Barta's bound for the XXZ model on a 14-site fragment of the body-centred cubic lattice

For 14 spins 1/2, H = Σ (SᵢˣSⱼˣ + SᵢʸSⱼʸ + 2 SᵢᶻSⱼᶻ) over 26 bonds: 1–4, 1–6, 2–4, 2–5, 2–6, 2–7, 3–5, 3–7, 4–8, 4–9, 4–10, 5–8, 5–10, 5–11, 6–9, 6–10, 6–12, 7–10, 7–11, 7–12, 8–13, 9–14, 10–13, 10–14, 11–13, 12–14. Bound the lowest energy E with total Sᶻ = 1, and the step from E to the lowest energy with Sᶻ = 2.

Bounds are rounded outwards (lower ones down, upper ones up) unless marked “about”, and the stars' minima are rounded down. Errors and the step's range come from the printed bounds.

Rotating the sublattice {4,5,6,7,13,14} by π about z (Marshall) makes every exchange element −1/2, so E ≥ min Hψ/ψ for any ψ > 0 on the 3003 configurations with 6 spins down. If a counts antiparallel bonds, ψ = 1 has Hψ/ψ = 13 − 1.5a. As a is at most 26 and averages 26×2×6×8/(14×13) = 96/7, −26 ≤ E ≤ −7.571.

Take ψ = tᵃ with t = 1.34. Exchanging an antiparallel bond's spins adds −½t^(the change in a) to the diagonal energy. The worst configuration at each a:
a | configurations | down spins of the worst | Hψ/ψ
26 | 1 | {4,5,6,7,13,14} | −13 − ½(4t⁻⁴ + 4t⁻⁵ + 8t⁻⁶ + 6t⁻⁷ + 4t⁻⁹) ≥ −15.305
22 | 5 | {4,5,6,7,9,13} | −9 − ½(t⁴ + t⁻² + 2t⁻³ + 4t⁻⁴ + 7t⁻⁵ + 3t⁻⁶ + 4t⁻⁷) ≥ −13.254
21 | 16 | {3,4,5,6,13,14} | −8 − ½(t⁵ + 3t⁻² + t⁻³ + 4t⁻⁴ + 7t⁻⁵ + 3t⁻⁶ + 2t⁻⁷) ≥ −13.022
20 | 22 | {4,5,7,9,13,14} | −7 − ½(t⁶ + 1 + t⁻¹ + 2t⁻³ + 4t⁻⁴ + 6t⁻⁵ + 3t⁻⁶ + 2t⁻⁷) ≥ −12.887
19 | 36 | {4,5,6,7,10,13} | −6 − ½(t⁷ + 6t⁻² + 4t⁻³ + 4t⁻⁴ + 4t⁻⁵) ≥ −13.465
18 | 64 | {2,3,4,6,13,14} | −5 − ½(2t³ + 2t + 1 + 4t⁻² + 6t⁻³ + 3t⁻⁴) ≥ −12.073
17 | 160 | {4,5,6,10,13,14} | −4 − ½(t⁹ + 2 + t⁻¹ + 4t⁻² + 5t⁻³ + 4t⁻⁴) ≥ −15.112
16 | 255 | {3,4,6,10,13,14} | −3 − ½(2t⁵ + t² + 2t + 2 + 2t⁻¹ + 3t⁻² + 2t⁻³ + 2t⁻⁴) ≥ −12.866
15 | 410 | {4,6,7,10,12,13} | −2 − ½(t⁷ + t³ + t² + t + 4 + 3t⁻¹ + 2t⁻² + 2t⁻³) ≥ −12.742
14 | 571 | {1,5,6,10,13,14} | −1 − ½(t⁷ + t⁵ + t³ + t + 6 + 2t⁻¹ + 2t⁻²) ≥ −13.216
13 | 584 | {4,5,9,10,13,14} | −½(t⁷ + t⁵ + 2t⁴ + 2t + 1 + 2t⁻¹ + 3t⁻² + t⁻⁴) ≥ −12.840
12 | 472 | {1,4,6,10,13,14} | 1 − ½(2t⁷ + t² + 2t + 4 + 3t⁻²) ≥ −11.831
11 | 240 | {4,5,8,10,13,14} | 2 − ½(2t⁷ + 2t² + 4t + 3) ≥ −11.734
10 | 111 | {2,3,4,5,8,9} | 3 − ½(2t⁵ + 2t⁴ + 4t³ + 2t²) ≥ −11.153
9 | 40 | {4,8,9,10,13,14} | 4 − ½(2t⁵ + 4t⁴ + 3t³) ≥ −10.378
8 | 14 | {1,2,4,6,8,9} | 5 − ½(t⁷ + 2t⁵ + 2t⁴ + t³ + 2t²) ≥ −9.423
7 | 2 | {3,5,7,8,11,13} | 6 − ½(t⁶ + 3t³ + t² + 2t) ≥ −2.742
So E ≥ −15.305. Raising t worsens the row a = 17, and lowering it a = 26. Numerically, those values of a hold 1.8% and 80% of the true state's weight.

For comparison, a star of d bonds with Sᶻ = m has its lowest level at −Δ/4 − ½√((d+1)²/4 + (Δ² − 1)m²) if |m| ≤ (d − 1)/2, where Δ = 2 is the zz coupling. Its polarized states, at Δd/4, lie higher. H is the sum of the stars of 3 and 5 bonds around {4,5,6,7,13,14}, with the minima −0.5 − ½√(2² + 3×1²) and −0.5 − ½√(3² + 3×2²), so E ≥ −2×1.823 − 4×2.792 = −14.814.

The eigenvector certifies −14.13154 ≤ E ≤ −14.13153. Barta's and Rayleigh's bounds, each optimized, with parameters counted after symmetry and errors relative to that upper end:
  tᵃ (1 parameter): −15.269 (8.0%) and −13.451 (4.8%)
  a factor per bond and site (20 parameters, 0.3 s): −14.250 (0.84%) and −13.977 (1.1%)
  + pairs at distance 2 (40 parameters, 0.4 s): −14.185 (0.38%) and −14.083 (0.34%)
  + all pairs (48 parameters, 0.7 s): −14.183 (0.36%) and −14.087 (0.32%)
Rayleigh's best t is about 1.798, and at its unrounded value Barta's bound is about −104.8.

With 5 spins down, such functions give [−11.509, −11.178]. So by them alone the step lies between −11.509 + 14.087 = 2.578 and −11.178 + 14.183 = 3.005. That sector's eigenvector certifies [−11.23107, −11.23106], and the two eigenvectors narrow the difference to [2.90046, 2.90048].